Heat-bath dynamics of the paths of a 4-state Markov chain

A doubly infinite sequence of the letters a, b, c, d is a stationary Markov chain, whose transition matrix is [[1,2,0,1], [2,0,1,1], [2,1,0,1], [1,1,2,0]]/4. At rate 1 each site is redrawn given all the others. Bound the generator's gap Δ in equilibrium.

All bounds are rounded outwards (lower ones down, upper ones up). The percentage width comes from the printed bounds, as does the percentage after “at least”, which is rounded down.

Minus the generator is H = Σhᵢ, with projectors hᵢ = 1 − (conditional average over site i). In each context, with a dot for that site, the odds of a:b:c:d are
1:4:0:1 in a·a
2:0:0:1 in a·b
0:1:0:1 in a·c
1:2:0:0 in a·d
2:0:2:1 in b·a
4:0:1:1 in b·b
2:0:1:0 in b·d
2:2:0:1 in c·a
4:0:0:1 in c·b
0:1:0:2 in c·c
2:1:0:0 in c·d
1:2:4:0 in d·a
1:0:1:0 in d·b
1:1:2:0 in d·d
Elsewhere its value is forced.
The moves connect all fillings of 2 or more sites, so only constants are invariant.

Path coupling gives Δ ≥ κ if a one-site difference between two copies always heals faster, by κ, than it spreads. The same update rule extends to forbidden configurations, so the copies may pass through those. The difference heals at rate 1, and spreads at the total variation by which it shifts a neighbour's law. When the site beyond is a, b, c, d, that is:
difference | left | right | worst total
a/b | 2/3, 4/15, 2/5, 5/14 | 2/3, 1/6, 1/2, 2/3 | 4/3
a/c | 1/3, 4/5, 7/15, 5/7 | 4/15, 2/15, 1/6, 1/3 | 17/15
a/d | 1/6, 4/15, 4/15, 3/28 | 4/7, 1/2, 1/2, 1/2 | 88/105
b/c | 2/3, 5/6, 4/5, 1 | 2/5, 1/6, 1/3, 1/3 | 7/5
b/d | 2/3, 1/6, 1/3, 1/4 | 16/35, 1/3, 1, 5/12 | 5/3
c/d | 1/2, 1, 2/3, 3/4 | 4/7, 1/2, 2/3, 1/2 | 5/3
So κ = 1 − 5/3 = −2/3, which fails.

On 2 free sites (in parentheses) between fixed ones, the slowest blocks of H are
a(ab,ad,bd,db)c: [[5,−3,0,−2], [−3,7,−4,0], [0,−2,2,0], [−4,0,0,4]]/6, characteristic polynomial x(x − 1)(2x² − 4x + 1), eigenvalues 0, (2 − √2)/2, 1, (2 + √2)/2
b(aa,ab,ad,ca,cb,cd,da,db,dc)a: [[301,−140,−35,−84,0,0,−42,0,0], [−35,140,−35,0,−35,0,0,−35,0], [−35,−140,245,0,0,−70,0,0,0], [−84,0,0,252,−84,−42,−42,0,0], [0,−140,0,−84,301,−42,0,−35,0], [0,0,−140,−84,−84,308,0,0,0], [−84,0,0,−84,0,0,348,−60,−120], [0,−140,0,0,−35,0,−30,325,−120], [0,0,0,0,0,0,−30,−60,90]]/210, characteristic polynomial x(x − 1)(x − 2)³(1575x⁴ − 6300x³ + 8563x² − 4526x + 736), eigenvalues 0, 0.291, 0.754, 1, 1.25, …
b(aa,ad,ca,cd,da,dc)b: [[28,−10,−12,0,−6,0], [−20,30,0,−10,0,0], [−12,0,24,−6,−6,0], [0,−20,−24,44,0,0], [−12,0,−12,0,39,−15], [0,0,0,0,−15,15]]/30, characteristic polynomial x(x − 2)(225x⁴ − 900x³ + 1243x² − 686x + 120), eigenvalues 0, 0.325, 0.860, 1.14, 1.68, …

A short certificate, checked exactly, is M = 0.43{h₁,h₂} + 0.57{h₂,h₃} + {h₁,h₃} + ΣᵢΣ_P aᵢ(P) Pᵢ ≥ 0, where h = ΣP, with one projector P for each context:
context | a₁, a₂, a₃ | 1 − Σa
a·a | 0.21, 0.6, 0.11 | 0.08
a·b | 0.12, 0.7, 0.1 | 0.08
a·c | 0, 0.6, 0.32 | 0.08
a·d | 0.25, 0.5, 0.17 | 0.08
b·a | 0.27, 0.47, 0.18 | 0.08
b·b | 0.27, 0.5, 0.15 | 0.08
b·d | 0, 0.5, 0.42 | 0.08
c·a | 0.25, 0.55, 0.12 | 0.08
c·b | 0.2, 0.6, 0.12 | 0.08
c·c | 0.1, 0.6, 0.22 | 0.08
c·d | 0.15, 0.55, 0.22 | 0.08
d·a | 0.12, 0.35, 0.45 | 0.08
d·b | 0.05, 0.35, 0.52 | 0.08
d·d | 0.24, 0.38, 0.3 | 0.08
The anticommutators have total weight 1 at each distance up to 2, as in H², and farther terms commute and have products ≥ 0. So the translates of M add up to at most H² − 0.08H, and Δ ≥ 0.08.

The transfer matrix on a, b, c, d is [[1,2,0,1], [2,0,1,1], [2,1,0,1], [1,1,2,0]]/4. From (4x + 1)³(x − 1) = 0 its top eigenvalue is 1, with left vector (45, 34, 21, 25) and right (1, 1, 1, 1). So P(aa) = 9/100, P(ab) = 9/50, P(ad) = 9/100, P(ba) = 17/125, P(bc) = 17/250, P(bd) = 17/250, P(ca) = 21/250, P(cb) = 21/500, P(cd) = 21/500, P(da) = 1/20, P(db) = 1/20, P(dc) = 1/10.

Upper bounds. A test function Σₓe^(ikx)uₓ gives Δ ≤ f/S, its Dirichlet form over its variance, per site. Below, [w] is 1 where the string w occurs and 0 elsewhere. For u = [b] at k = π, f sums probability × rate × |change|² over one direction of each move that contributes: a(b→a)a 9/100 × 1/6 × 1; a(b→a)d 9/200 × 1/3 × 1; a(d→b)a 9/400 × 2/3 × 1; a(d→b)c 9/200 × 1/2 × 1; c(b→a)a 21/1000 × 2/5 × 1; c(b→a)d 21/2000 × 2/3 × 1; c(d→b)a 21/2000 × 2/5 × 1; c(d→b)c 21/1000 × 1/3 × 1; d(b→a)a 1/40 × 1/7 × 1; d(b→a)d 1/80 × 1/4 × 1; d(c→b)a 1/20 × 2/7 × 1; d(c→b)d 1/40 × 1/4 × 1. S is the Fourier sum of the covariances at all distances, and both come from unrounded values. The best few distinct bounds from each length of string, with k the best multiple of π/2 or π/3 for each u:
u | mean | covariance at distance 0, 1, … | k | S | f | Δ ≤
[b] | 34/125 | 0.198, −0.0740, 0.0280 | π | 1462/3375 | 0.1213 | 0.281
[a] − [b] | 11/125 | 0.624, −0.234, 0.0768 | π | 4426/3375 | 0.389 | 0.297
[b] − [c] | 13/125 | 0.429, −0.121, 0.0362 | π | 2618/3375 | 0.255 | 0.329
[c] − [d] | −4/125 | 0.367, −0.143, 0.0365 | π | 2486/3375 | 0.219 | 0.298
[ab] | 9/50 | 369/2500, −81/2500, 63/5000 | π | 1/4 | 0.1261 | 0.505
[ba] | 17/125 | 0.118, −289/15625, 969/62500 | π | 136/675 | 201/1750 | 0.571
Optimizing u on 2, 3, 4, 5 sites (8, 24, 72, 216 parameters, 0.2 s) gives Δ ≤ 0.229, 0.2120, 0.2115, 0.2115 at k = π.

Lower bounds. Let εₘ be the least nonzero level of m consecutive terms with the worst fixed boundary. Terms more than 1 apart commute, so their products are ≥ 0, and ‖h‖ ≤ 1. Squaring the block and adding its translates, as Knabe did, then gives Δ ≥ (mεₘ − 1)/(m − 1). Gosset and Mozgunov's weights j(m + 1 − j) on the terms give (35/32)(ε₅ − 1/7) at m = 5. More flexibly, a semidefinite program makes Σᵢⱼhᵢhⱼ/(m − |i − j|) − γΣhᵢ/m + Y⊗1 − 1⊗Y ≥ 0 on the block, where Y acts on the excited states of m − 1 terms, within each class of strings that they connect. Over all translates Y cancels and only distant products are missing, so H² ≥ γH and Δ ≥ γ.
m | largest matrix | εₘ ≥ | that boundary | Knabe | Gosset–Mozgunov | unknowns in Y | γ | seconds
2 | 9 | 0.2911 | b…a | none | none | 26 | fails (≈ −0.13) | 0.06
3 | 27 | 0.2604 | c…a | none | none | 332 | 0.190 | 0.2
4 | 81 | 0.2432 | c…a | none | 9/175 | 3302 | 0.2099 | 10
5 | 243 | 0.2329 | c…a | 0.0411 | 0.0984 | – | not run | 0.4

What mattered at m = 3. Each version of that inequality is limited by a worst block state (uncertified), whose products at distance 0, 1, … add up to about the best γ, in units of its energy. With Y = 0 it has 30, 51, 19% of its energy on successive terms, whereas Y forces equal shares.
version | % of its energy in the leading contexts | products by distance | γ
Y = 0 | b·a: 26, d·a: 24, b·b: 12, d·d: 8, the rest: 30 | 1.000, −1.107, 0.027 | none
no products beyond distance 1 | a·a: 17, d·a: 16, a·d: 16, a·c: 13, the rest: 38 | 1.000, −1.045 | none
full | d·a: 23, a·a: 17, a·d: 11, d·d: 10, the rest: 39 | 1.000, −0.870, 0.060 | 0.190

So 0.2099 ≤ Δ ≤ 0.2115, a width of 0.76% of the upper bound. The level ε₅ exceeds Δ by at least 10%.